A moment bootstrap for the ionic Hubbard model on the honeycomb bilayer at n = 1

Spin-½ electrons move on an infinite two-dimensional lattice with sites A, B, C and D in each cell. Each cell's bonds, with the far end's cell offset in brackets, are of two types:
  α: A–B, C–D, B–A(1,0), D–C(1,0), B–A(0,1), D–C(0,1)
  β (between the layers): A–C, B–D
Each site has four bonds.

  H = −Σ_bonds t T_ij + Σ_sites [(U/2) q_i² + ε q_i],

with T_ij = Σ_σ (c†_iσ c_jσ + h.c.) and q_i = n_i − 1. Here t = 1 and U = 2; ε = 1 on A and D; ε = −1 on B and C. There is n = 1 electron per site, and e is the ground-state energy per site. Which families of operators raise the lower bound on e most?

Bounds on e are rounded outwards (lower ones down, upper ones up). Gaps and percentages come from the rounded bounds.

For any operators O_a, the matrix ⟨O_a† O_b⟩ is positive semidefinite. The expectation values (moments) of a ground state averaged over the symmetries of H, particle–hole included, obey this. So the least energy of all symmetric moments that do, and that have the given density, is a lower bound, which a sum of squares certifies. Sites are named by position, so B10 is site B of cell (1,0). The equations of motion
  [c↑(A11), H] = −[c↑(B01) + c↑(B10) + c↑(B11) + c↑(C11)] + c↑(A11) + 2(n↓(A11) − ½) c↑(A11),
  [c↑(B00), H] = −[c↑(A00) + c↑(B00) + c↑(D00) + c↑(A01) + c↑(A10)] + 2(n↓(B00) − ½) c↑(B00)
suggest which O to try.

Positive density matrices on single bonds, kept throughout, give e ≥ −3.62722. At that optimum the amplitudes g = ⟨c†_i↑ c_j↑⟩ around site A have Σg² = 4 × 0.4874² ≈ 0.950, above Pauli's limit ⟨n↑⟩(1 − ⟨n↑⟩) = 0.405 × 0.595 ≈ 0.241. Operators are taken from windows: those of radius 0 to 2, counted in bonds, around the sites A00 B00 C00 D00 A01 hold 5, 14 and 31 sites. Taking as O every c_i and c†_i in the largest window gives −1.69153. That optimum has Σg² = 3 × 0.229² + 0.160² ≈ 0.183. The site is empty, spin up, spin down or doubly occupied with probabilities 0.1033, 0.44815, 0.44815 and 0.0004, for which Cauchy–Schwarz allows 0.44815(√0.1033 + √0.0004)² ≈ 0.052, so no state has these moments. Adding b_iσ = (2n_i,−σ − 1)c_iσ gives −1.48599. With windows of radius 0, 1 and 2 this bound is −2.02393, −1.54692 and −1.48599.

Upper bounds come from trial states. Uncorrelated sites, filled at random so as to minimize just the on-site terms, have energy 0. A Hartree–Fock state with no appreciable local spins and about equal densities on equivalent sites gives e ≤ −1.40687. Separate strips holding 7/8 of the bonds, in matrix-product states of bond dimension 50, give e ≤ −1.24893. A gap is the distance from a lower bound to −1.40687, relative to the energy 1.40687 gained over the uncorrelated sites.

Each round now tries every remaining family and keeps the best. One-site operators fill the window of radius 2, and the others that of radius 1, which has 18 bonds. Here a pair i, j is a bond; a triple i, j, k is any three connected sites; l is two bonds from i; S is the spin. Adjoints and all spin components are included. The 4-site ρ is the density matrix of the sites A00 B00 C00 D00. A ground state also has ⟨[H, O]⟩ = 0, which is tried for number-conserving O of low degree whose equation needs no new moments. Trials above a size limit were skipped. Each entry is the rise of the rounded lower bound, in percent of the distance 0.07912 from −1.48599 to the upper bound, and 0 stands for anything under 0.05.
family | new moments at first | round 1 | round 2 | round 3 | round 4
{n_i, n_i², S_i, c†_i c_j} | 273 | 0 | 0 | 0.1 | 0.3
{c_i c_i, c_i c_j} | 100 | 0 | 0 | 0 | 0
q_i c_j | 198 | 5.5 | 3.3 | not tried | not tried
S_i c_j | 264 | 17.0 | kept | kept | kept
c†_i c_j c_j | 198 | 1.2 | 0.4 | not tried | not tried
S_i S_j | 67 | 0 | 0 | 0 | 0
S_i b_j | 264 | 3.4 | 1.1 | not tried | not tried
c_i c_j c_k | 521 | 0 | 0 | not tried | not tried
S_i c_l | 591 | 8.3 | 4.7 | kept | kept
S_i S_l | 168 | 0 | 0 | 0 | 0
4-site ρ | 275 | 0 | 0 | 0 | 0
⟨[H, O]⟩ = 0 | 0 | 0.7 | 1.1 | 0.5 | kept
Most of what S_i b_j offered in round 1 is also supplied by S_i c_j.

In the ladder each row adds to those above it. The last columns are some uncertified means at one optimum. Sums and limits use their unrounded values.
added | moments | largest matrix | seconds for this solve alone | lower bound | gap | q_i² on A and D | T_ij on α | T_ij on β | S_i·S_j on α | S_i·S_j on β | Σg² | its Cauchy–Schwarz limit
bonds only | 18 | 4 | <0.1 | −3.62722 | 158% | 0.463 | 1.949 | 1.949 | −0.403 | −0.403 | 0.950 | 0.238
c_i | 39 | 31 | <0.1 | −1.69153 | 20% | 0.104 | 0.915 | 0.641 | −0.672 | −0.529 | 0.183 | 0.052
b_i | 85 | 62 | 0.1 | −1.48599 | 5.6% | 0.449 | 0.882 | 0.525 | −0.215 | −0.120 | 0.163 | 0.201
S_i c_j | 349 | 98 | 0.7 | −1.47254 | 4.7% | 0.484 | 0.881 | 0.537 | −0.106 | −0.043 | 0.163 | 0.206
S_i c_l | 1283 | 154 | 6 | −1.46881 | 4.4% | 0.491 | 0.884 | 0.527 | −0.101 | −0.037 | 0.164 | 0.207
⟨[H, O]⟩ = 0 | 1283 | 154 | 7 | −1.46839 | 4.4% | 0.492 | 0.884 | 0.525 | −0.102 | −0.037 | 0.164 | 0.207
{n_i, n_i², S_i, c†_i c_j} | 1533 | 154 | 8 | −1.46818 | 4.4% | 0.492 | 0.883 | 0.526 | −0.101 | −0.038 | 0.164 | 0.207
A spin with four neighbours has Σ_j S_i·S_j ≥ −1.5. In the row 'c_i', site A holds a spin with probability 0.896, which allows −1.344, yet the sum is −2.546. The later rows respect this to 0.01 at that site.

From the bound −1.46818 after round 4, leaving out c_i costs 0.32635; b_i costs 0.08284; S_i c_j costs 0.01095; S_i c_l costs 0.00347; ⟨[H, O]⟩ = 0 costs 0.00058; {n_i, n_i², S_i, c†_i c_j} costs 0.00021.

The gap 0.06131 of the best bound splits among the terms of H by the difference of their uncertified means:
term | coefficient per site | mean in the bound | in the best trial state | part of the gap
q_i² on A and D | 0.5 | 0.4916 | 0.6015 | 0.055
q_i on A and D | 0.5 | −0.3720 | −0.4505 | −0.039
q_i² on B and C | 0.5 | 0.4916 | 0.6015 | 0.055
q_i on B and C | −0.5 | 0.3720 | 0.4505 | −0.039
T_ij on α bonds | −1.5 | 0.8832 | 0.8549 | 0.042
T_ij on β bonds | −0.5 | 0.5259 | 0.5509 | −0.013

Result: −1.46818 ≤ e ≤ −1.40687, a gap of 4.4%.